Onsager's bound for 150 ions in a quartic trap

150 classical point ions move in three dimensions, each of charge q = 1. A pair at distance r has the energy qq′/r, and the trap gives each particle ρ⁴/4 − 2ρ²/2, where ρ is its distance from the centre. Enclose the lowest energy E₀.

Bounds are rounded outwards (lower ones down, upper ones up). Gaps come from the printed bounds.

Onsager's idea is to smear each charge over a ball of radius a. By Newton's theorem that can only lower the repulsions, and it adds the self-energy 3q²/(5a). The result is a charged fluid, whose energy is convex in its density, so it can't lie below the fluid's equilibrium.

Averaging over the ball takes ρ² to ρ² + (3/5)a² and ρ⁴ to ρ⁴ + 2a²ρ² + (3/7)a⁴. With a = 0.49 (the best in a scan by steps of 0.01), a ball in the well W = ρ⁴/4 − 2.2401ρ²/2 thus has the true trap energy minus 0.15518. In equilibrium Gauss's law puts the charge y = ρ²W′ = ρ⁵ − 2.2401ρ³ within ρ, so the fluid runs from ρ = 1.4967 to R = 2.89839, where y = 150. Its energy ∫ (y/ρ + W) dy is the rise of 0.694444ρ⁹ − 3.60016ρ⁷ + 4.51624ρ⁵ between them, which is 4762.29 with the unrounded edges and coefficients. Correcting 150 trap energies, and removing 150 self-energies of 1.2245, gives E₀ ≥ 4601.89. These other radii do worse:
a | coefficient of ρ²/2 | inner edge | outer edge | self-energy | lower bound
0.19 | −2.0361 | 1.427 | 2.882 | 3.1579 | 4388.0
0.29 | −2.0841 | 1.444 | 2.886 | 2.069 | 4533.3
0.39 | −2.1521 | 1.467 | 2.891 | 1.5385 | 4587.5
0.59 | −2.3481 | 1.532 | 2.907 | 1.0169 | 4593.0
0.69 | −2.4761 | 1.574 | 2.918 | 0.8696 | 4567.9
0.89 | −2.7921 | 1.671 | 2.944 | 0.6742 | 4482.1

The best of 139 numerical descents gives 4601.89 ≤ E₀ ≤ 4611.23. Its particles lie at these ρ:
fluid | crystal | 2a | median distance to the nearest particle
1.50–2.90 | 21 at 1.84–1.87, 129 at 2.52–2.63 | 0.98 | 0.81

Overlapping balls account for 6.0% of the gap (uncertified, from unrounded values): 424 pairs within 0.98, the closest at 0.76. The rest is the smeared crystal's energy above the fluid's. Relative to the correlation energy, 264.0, by which the crystal undercuts the 4875.27 of a fluid in the true trap, the gap is 3.5%.